The ⁵H terms of f⁸ with contact repulsion: a test of Hund's first rule by pair counting

Eight spin-½ fermions occupy the 14 states of one l = 3 shell, without spin–orbit coupling. With n_λ the number of pairs of orbital angular momentum λ,
H = 100 n₀ + 27 n₂ + 18 n₄ + 23 n₆,
scaled and rounded from a contact repulsion. Bound E, the lowest of the two ⁵H terms, and compare it with the term that Hund's rules pick.

Bounds are rounded outwards (lower ones down, upper ones up), and the distance to Hund's term up. Gaps and percentages come from the printed numbers.

Hund's term ⁷F occurs once and contains the determinant with m = 3, …, −3 up and m = 3 down. That has n₀ = 1/7, n₁ = 24/7, n₂ = 5/7, n₃ = 8, n₄ = 9/7, n₅ = 88/7 and n₆ = 13/7, so E(⁷F) ≈ 99.43.

Minimizing ⟨H⟩ over mean n_λ ≥ 0, under conditions that every state obeys, bounds E from below. Of the 28 pairs, spin 2 makes Y = n₁ + n₃ + n₅ = S(S + 1)/2 + 3·8·6/8 = 21 triplets. L = 5 fixes X = 2 n₁ + 6 n₂ + 12 n₃ + 20 n₄ + 30 n₅ + 42 n₆ at 30 + 8·6·12 = 606. So E ≥ 126.0, at n₃ = 82/9, n₄ = 7 and n₅ = 107/9. The squares of the charge and spin multipoles of rank k ≤ 6 can't be negative: G_k = 8 + 2 Σ R_k n_λ ≥ 0 and G′_k = 24 + 2 (Σ_(λ odd) − 3 Σ_(λ even)) R_k n_λ ≥ 0, with the 6j symbol R_k = 7(−1)^λ{3 3 λ; 3 3 k}. The six holes form pairs too. In a channel of w = 2λ + 1 (singlet) or 3(2λ + 1) (triplet) states, reordering the operators counts h_λ = n_λ + w(1 − 2·8/14) ≥ 0 of them, so n₀ ≥ 1/7, n₁ ≥ 9/7, n₂ ≥ 5/7, n₃ ≥ 3, n₄ ≥ 9/7, n₅ ≥ 33/7 and n₆ ≥ 13/7. With v particles unpaired (the seniority), the quasi-spin Casimir gives n₀ = (8 − v)(8 − v)/28. Only v = 6 occurs here, so n₀ = 1/7.

Each step imposes the violated condition that raises the bound most. Only the closest runners-up are named.
1. Imposing n₀ ≥ 1/7 gives E ≥ 137.7, at n₀ = 1/7, n₃ = 188/21, n₄ = 48/7 and n₅ = 253/21. In its place, n₆ ≥ 13/7 would give 135.2, n₂ ≥ 5/7 would give 132.4 and G₂ (which was −12) would give 129.8.
2. Imposing n₆ ≥ 13/7 gives E ≥ 147.0, at n₀ = 1/7, n₃ = 101/9, n₄ = 5, n₅ = 88/9 and n₆ = 13/7. In its place, n₂ ≥ 5/7 would give 144.1, G′₄ (which was −6.2) would give 142.1 and G₂ (which was −12) would give 141.3.
3. Imposing n₂ ≥ 5/7 gives E ≥ 153.4, at n₀ = 1/7, n₂ = 5/7, n₃ = 32/3, n₄ = 30/7, n₅ = 31/3 and n₆ = 13/7. In its place, n₁ ≥ 9/7 would give no gain.
4. Imposing n₁ ≥ 9/7 gains nothing, but moves the minimum to n₀ = 1/7, n₁ = 9/7, n₂ = 5/7, n₃ = 26/3, n₄ = 30/7, n₅ = 232/21 and n₆ = 13/7.
5. G₂ = 8 + (60 n₀ + 45 n₁ + 19 n₂ − 10 n₃ − 30 n₄ − 25 n₅ + 25 n₆)/30 is −25/6 there. Imposing G₂ ≥ 0 gains nothing, but moves the minimum to n₀ = 1/7, n₁ = 111/28, n₂ = 5/7, n₃ = 9/2, n₄ = 30/7, n₅ = 351/28 and n₆ = 13/7.
6. G₃ = 8 − (6 n₀ + 3 n₁ − n₂ − 3 n₃ − n₄ + 3 n₅ − n₆)/3 is −2 there. Imposing G₃ ≥ 0 gives E ≥ 154.7, at n₀ = 1/7, n₁ = 99/28, n₂ = 5/7, n₃ = 11/2, n₄ = 309/77, n₅ = 335/28 and n₆ = 164/77.
Now all 19 hold. The linear program's multipliers give a certificate, in which no term after the first is negative in this sector. Using Σ n_λ = 28,
H = 11919/77 + (1799/22) h₀ + (92/11) h₂ + (15/11) G₂ + (15/22) G₃ − (203/11) (Y − 21) + (5/44) (X − 606) ≥ 11919/77.

The best ⁵H vector in 6 determinants, with n_λ ≈ 0.14, 3.01, 0.95, 7.23, 2.88, 10.76, 3.02, gives E ≤ 161.4. Its excess of 6.7 over 154.7 comes from the certificate's terms (multiplier times value in the unrounded state), led by (15/22)·3.46 for G₃ (35%), (15/11)·1.66 for G₂ (34%) and (92/11)·0.235 for h₂ (29%). The other 2% is rounding. The linear program (2 ms) leaves a gap of 11% of 62.0, that vector's distance to ⁷F. For O cubic in the fermion operators, O†O + OO† ≥ 0 has no three-body part. These T1 and T2 conditions (90 ms) raise the bound to 158.5 (gap 4.7%).
So 59.0 ≤ E − E(⁷F) ≤ 62.0, with the lower bound from the run with T1 and T2, whose own certificate isn't printed. The ⁵H terms obey Hund's first rule, as the sum rules already show.

Lower and upper bounds on the lowest term of each of these types, measured from ⁷F:
term | how many | linear program | + T1, T2 | at most
⁵S | 1 | 89.0 | 93.2 | 99.7
⁵P | 1 | 53.9 | 56.6 | 66.5
⁵D | 3 | 53.9 | 56.7 | 59.6
⁵F | 2 | 53.9 | 57.3 | 63.4
⁵G | 3 | 54.1 | 58.0 | 62.8
⁵H | 2 | 55.2 | 59.0 | 62.0
⁵I | 2 | 56.6 | 60.1 | 66.7
⁵K | 1 | 58.2 | 61.5 | 68.4
⁵L | 1 | 60.0 | 63.0 | 64.4